An angle-dependent inverse-square term in three dimensions

(a) In polar coordinates in three dimensions, let K = −∇² + 4r² + V(θ)/r² with V = −4 cos θ − (1/2) cos³θ (ħ²/2m = 1). Decide whether K is bounded below, and if so enclose its lowest energy E₀.
(b) As in (a), with V = −4 cos θ − cos³θ.
(c) As in (a), with V = −4 cos θ − 4 cos³θ.

Bounds are rounded outwards (lower ones down, upper ones up). Gaps and percentages come from the rounded numbers as printed.

(a) Let Λ be the lowest level of the angular operator H = L² + V. The radial problem has Λ/r², so by Hardy's inequality K is bounded below if Λ > −1/4, and not if Λ < −1/4. The ground state of H has no node, so work among functions of θ alone. The angular Laplacian is Δψ = ψ″ + ψ′ cot θ, with weight sin θ. With c = cos θ ∈ [−1, 1], V = −c³/2 − 4c.

For real W(θ), integrating ‖ψ′ + Wψ‖² by parts gives H = A†A + U, with A = d/dθ + W and U = V + div W − W², where div W = W′ + W cot θ. As A†A ≥ 0, Λ ≥ inf U, and a number lies under U if the difference can be written with no negative term. With W = (bc + a) sin θ, U = b²c⁴ + (2ab − 1/2)c³ + (a² − b² + 3b)c² + (−2ab + 2a − 4)c − a² − b, and inf U is largest near a = 1.40 and b = −0.132. For W = (7/5 − 2c/15) sin θ,
  div W = −2c²/5 + 14c/5 + 2/15 and W² = −4c⁴/225 + 28c³/75 − 437c²/225 − 28c/75 + 49/25
  U = 4c⁴/225 − 131c³/150 + 347c²/225 − 62c/75 − 137/75
  U + 59/30 = (1 − c)[(c − 1/2)²(151/1350 − 4c/225) + (98/135)(c − 11/28)²] ≥ 0
so Λ ≥ −59/30 > −1.967.

Take ψ = 1 + 5c/3 + c², so that ψ′ = (−2c − 5/3) sin θ. Averaging over the normalized measure, ⟨cⁿ⁺²⟩/⟨cⁿ⟩ = (n + 1)/(n + 3) and odd moments vanish, so ⟨c²⟩ = 1/3, ⟨c⁴⟩ = 1/5 and ⟨c⁶⟩ = 1/7. Then
  norm = ⟨c⁴ + 10c³/3 + 43c²/9 + 10c/3 + 1⟩ = 1/5 + 43/27 + 1 = 377/135
  kinetic = ⟨−4c⁴ − 20c³/3 + 11c²/9 + 20c/3 + 25/9⟩ = −4/5 + 11/27 + 25/9 = 322/135
  potential = ⟨−c⁷/2 − 5c⁶/3 − 115c⁵/18 − 15c⁴ − 353c³/18 − 40c²/3 − 4c⟩ = −5/21 − 3 − 40/9 = −484/63
and Λ ≤ (322/135 − 484/63)/(377/135) = −5006/2639 < −1.896.

So −1.967 ≤ Λ ≤ −1.896, a gap of 4.3% of Λ's distance from the Hardy limit (1.67). Numerically (uncertified) Λ ≈ −1.9176. On the same scale the lower bound misses it by 3.0%, and the upper by 1.3%. As Λ < −1/4, K is unbounded below: shrinking a state sends its energy to −∞.

(b) With c = cos θ ∈ [−1, 1], V = −c³ − 4c.

With W = a sin θ, U = −c³ + a²c² + (2a − 4)c − a², and inf U is largest near a = 1.40. For W = (7/5) sin θ,
  div W = 14c/5 and W² = 49/25 − 49c²/25
  U = −c³ + 49c²/25 − 6c/5 − 49/25
  U + 11/5 = −c³ + 49c²/25 − 6c/5 + 6/25 = (1 − c)[(c − 12/25)² + 6/625] ≥ 0
so Λ ≥ −11/5 = −2.2.

Take ψ = 1 + 2c + 4c²/3, so that ψ′ = (−8c/3 − 2) sin θ. Averaging over the normalized measure, ⟨cⁿ⁺²⟩/⟨cⁿ⟩ = (n + 1)/(n + 3) and odd moments vanish, so ⟨c²⟩ = 1/3, ⟨c⁴⟩ = 1/5 and ⟨c⁶⟩ = 1/7. Then
  norm = ⟨16c⁴/9 + 16c³/3 + 20c²/3 + 4c + 1⟩ = 16/45 + 20/9 + 1 = 161/45
  kinetic = ⟨−64c⁴/9 − 32c³/3 + 28c²/9 + 32c/3 + 4⟩ = −64/45 + 28/27 + 4 = 488/135
  potential = ⟨−16c⁷/9 − 16c⁶/3 − 124c⁵/9 − 76c⁴/3 − 83c³/3 − 16c² − 4c⟩ = −16/21 − 76/15 − 16/3 = −1172/105
and Λ ≤ (488/135 − 1172/105)/(161/45) = −7132/3381 < −2.109.

So −2.200 ≤ Λ ≤ −2.109, a gap of 4.8% of Λ's distance from the Hardy limit (1.89). Numerically (uncertified) Λ ≈ −2.1393. On the same scale the lower bound misses it by 3.2%, and the upper by 1.6%. As Λ < −1/4, K is unbounded below: shrinking a state sends its energy to −∞.

(c) With c = cos θ ∈ [−1, 1], V = −4c³ − 4c.

With W = a sin θ, U = −4c³ + a²c² + (2a − 4)c − a², and inf U is largest near a = 2.00. For W = 2 sin θ,
  div W = 4c and W² = 4 − 4c²
  U = −4c³ + 4c² − 4
  U + 4 = 4c² − 4c³ = 4c²(1 − c) ≥ 0
so Λ ≥ −4.

Take ψ = 1 + 3c + 2c², so that ψ′ = (−4c − 3) sin θ. Averaging over the normalized measure, ⟨cⁿ⁺²⟩/⟨cⁿ⟩ = (n + 1)/(n + 3) and odd moments vanish, so ⟨c²⟩ = 1/3, ⟨c⁴⟩ = 1/5 and ⟨c⁶⟩ = 1/7. Then
  norm = ⟨4c⁴ + 12c³ + 13c² + 6c + 1⟩ = 4/5 + 13/3 + 1 = 92/15
  kinetic = ⟨−16c⁴ − 24c³ + 7c² + 24c + 9⟩ = −16/5 + 7/3 + 9 = 122/15
  potential = ⟨−16c⁷ − 48c⁶ − 68c⁵ − 72c⁴ − 56c³ − 24c² − 4c⟩ = −48/7 − 72/5 − 8 = −1024/35
and Λ ≤ (122/15 − 1024/35)/(92/15) = −1109/322 < −3.44.

So −4.00 ≤ Λ ≤ −3.44, a gap of 17% of Λ's distance from the Hardy limit (3.38). Numerically (uncertified) Λ ≈ −3.634. On the same scale the lower bound misses it by 11%, and the upper by 5.7%. As Λ < −1/4, K is unbounded below: shrinking a state sends its energy to −∞.